The monomer–dimer gas on a three-dimensional net with coordination 3, 4, 5 and 6

The infinite net has sites A, B, C and D in each cell (r₁,r₂,r₃). The bonds are A–B, A–B(0,−1,0), A–D(0,0,−1), A–D(−1,0,−1), B–C, B–C(−1,0,0), B–D, C–D, D–D(1,0,0) and their translates, where a bare letter means cell 0. Dimers cover bonds, no two sharing a site, with activity z = 2. Bound the pressure p = lim (ln Z)/N per site.

Bounds are rounded outwards (lower ones down, upper ones up). Gaps and percentages come from the printed numbers.

By Heilmann–Lieb the matching polynomial's roots are real, with squares x ≤ 4(6 − 1) = 20. So p is the mean of g(x) = ½ ln(1 + 2x), whose derivatives alternate in sign. By Godsil, ⟨xᵏ⟩ counts closed walks of length 2k on the tree of self-avoiding paths.

From A, the paths of 1, 2, … steps number 4, 18, 60, 212, 714, and the closed walks of 2, 4, … steps 4, 4² + 2×4 + 2×5 = 34, 4³ + 2×4×18 + 2×4² + 2×5² + 60 = 350, then 3946 and 46916.
From B, the paths of 1, 2, … steps number 5, 15, 62, 214, 727, and the closed walks of 2, 4, … steps 5, 5² + 2×3 + 2×2 + 5 = 40, 5³ + 2×5×15 + 2×3² + 2×2² + 5² + 62 = 388, then 4194 and 48480.
From C, the paths of 1, 2, … steps number 3, 13, 44, 168, 569, and the closed walks of 2, 4, … steps 3, 3² + 2×4 + 5 = 22, 3³ + 2×3×13 + 2×4² + 5² + 44 = 206, then 2180 and 24814.
From D, the paths of 1, 2, … steps number 6, 22, 72, 238, 826, and the closed walks of 2, 4, … steps 6, 6² + 2×3 + 4 + 2 + 2×5 = 58, 6³ + 2×6×22 + 2×3² + 4² + 2² + 2×5² + 72 = 640, then 7514 and 91528.
With two rings of 3 bonds per cell, the mean first departs from that on the tree of all non-reversing paths at k = 3: 399 − 6×2/4 = 396.

For k = 0, 1, …, the moments mₖ = ⟨xᵏ⟩ begin 1, 9/2, 77/2, 396, 8917/2, 105869/2, 650521, 16377615/2. The means of (20 − x)xᵏ begin 31/2, 103/2, 374, 6923/2, 72471/2, 408169.

A Gauss, Radau or Lobatto rule replaces the spectrum by a few weighted nodes with the same moments up to order K, fixing none, one or both ends of x's range as nodes. The others are the roots of a polynomial that is orthogonal under the weight which vanishes at those ends. The rule integrates a Hermite interpolant of g, whose remainder has one sign, so rules with a node at 0 give lower bounds and the others upper bounds.
K = 1: Lobatto gives (31/40) g(0) + (9/40) g(20), so p ≥ 0.417.
   Gauss gives g(9/2), so p ≤ 1.152.
K = 2: Radau gives (73/154) g(0) + (81/154) g(77/9), so p ≥ 0.761.
   Radau gives (961/1034) g(103/31) + (73/1034) g(20) ≈ 0.9452 + 0.1311, so p ≤ 1.077.
K = 3: Lobatto gives 0.4204 g(0) + 0.5567 g(748/103) + 0.02285 g(20) ≈ 0 + 0.763 + 0.042, so p ≥ 0.805.
   Gauss, from the roots of 73x² − 891x + 1199, gives 0.6756 g(1.540) + 0.3244 g(10.67) ≈ 0.475 + 0.504, so p ≤ 0.979.
K = 4: Radau, from the roots of 1199x² − 19269x + 59345, gives 0.3167 g(0) + 0.4692 g(4.153) + 0.2141 g(11.92) ≈ 0 + 0.523 + 0.344, so p ≥ 0.867.
   Radau, from the roots of 12579x² − 137569x + 153565, gives 0.62457 g(1.2619) + 0.3677 g(9.675) + 0.007723 g(20) ≈ 0.3933 + 0.5540 + 0.0143, so p ≤ 0.962.
K = 5: Lobatto, from the roots of 153565x² − 2286109x + 6280379, gives 0.29492 g(0) + 0.45352 g(3.635) + 0.24915 g(11.25) + 0.0024068 g(20) ≈ 0 + 0.479 + 0.393 + 0.004, so p ≥ 0.876.
   Gauss, from the roots of 18796x³ − 366499x² + 1716721x − 1058249, gives 0.4910 g(0.7243) + 0.3528 g(6.165) + 0.1562 g(12.61) ≈ 0.220 + 0.457 + 0.255, so p ≤ 0.932.

Gaps are relative to the last row's midpoint, p ≈ 0.908, and some odd K are skipped.
K | p ≥ | p ≤ | gap/p
6 | 0.893 | 0.927 | 3.7%
7 | 0.896 | 0.917 | 2.3%
8 | 0.902 | 0.916 | 1.5%
10 | 0.9058 | 0.9108 | 0.55%
12 | 0.9071 | 0.9091 | 0.22%
13 | 0.9072 | 0.9086 | 0.15%
These rules and 13 exact moments took 3 s. The Mayer series begins 9/2 − 77/2 + 528 − 8917 ≈ −8423, with growing terms. At K = 8, knowing only x ≤ 40 gives p ≤ 0.917, and having no ceiling p ≤ 0.917, which multiply the gap by 1.1 and 1.1.

The covered share of the sites is ρ = ⟨zx/(1 + zx)⟩. Its derivatives in x alternate too, and the rules without the top node are Padé approximants. These are the first few.
ρ ≤ 9z/(2 + 9z) = 0.9000
ρ ≥ 81z/(18 + 154z) ≥ 0.4969
ρ ≤ (657z + 2398z²)/(146 + 1782z + 2398z²) ≤ 0.8199
ρ ≥ (10791z + 81098z²)/(2398 + 38538z + 118690z²) ≥ 0.6242
ρ ≤ (169164z + 1851199z² + 2116498z³)/(37592 + 732998z + 3433442z² + 2116498z³) ≤ 0.7671
K = 13 gives 0.7079 ≤ ρ ≤ 0.7146. The Bethe approximation, which ignores rings, gives p ≈ 0.9104, and that lies 0.20% of p above the upper bound.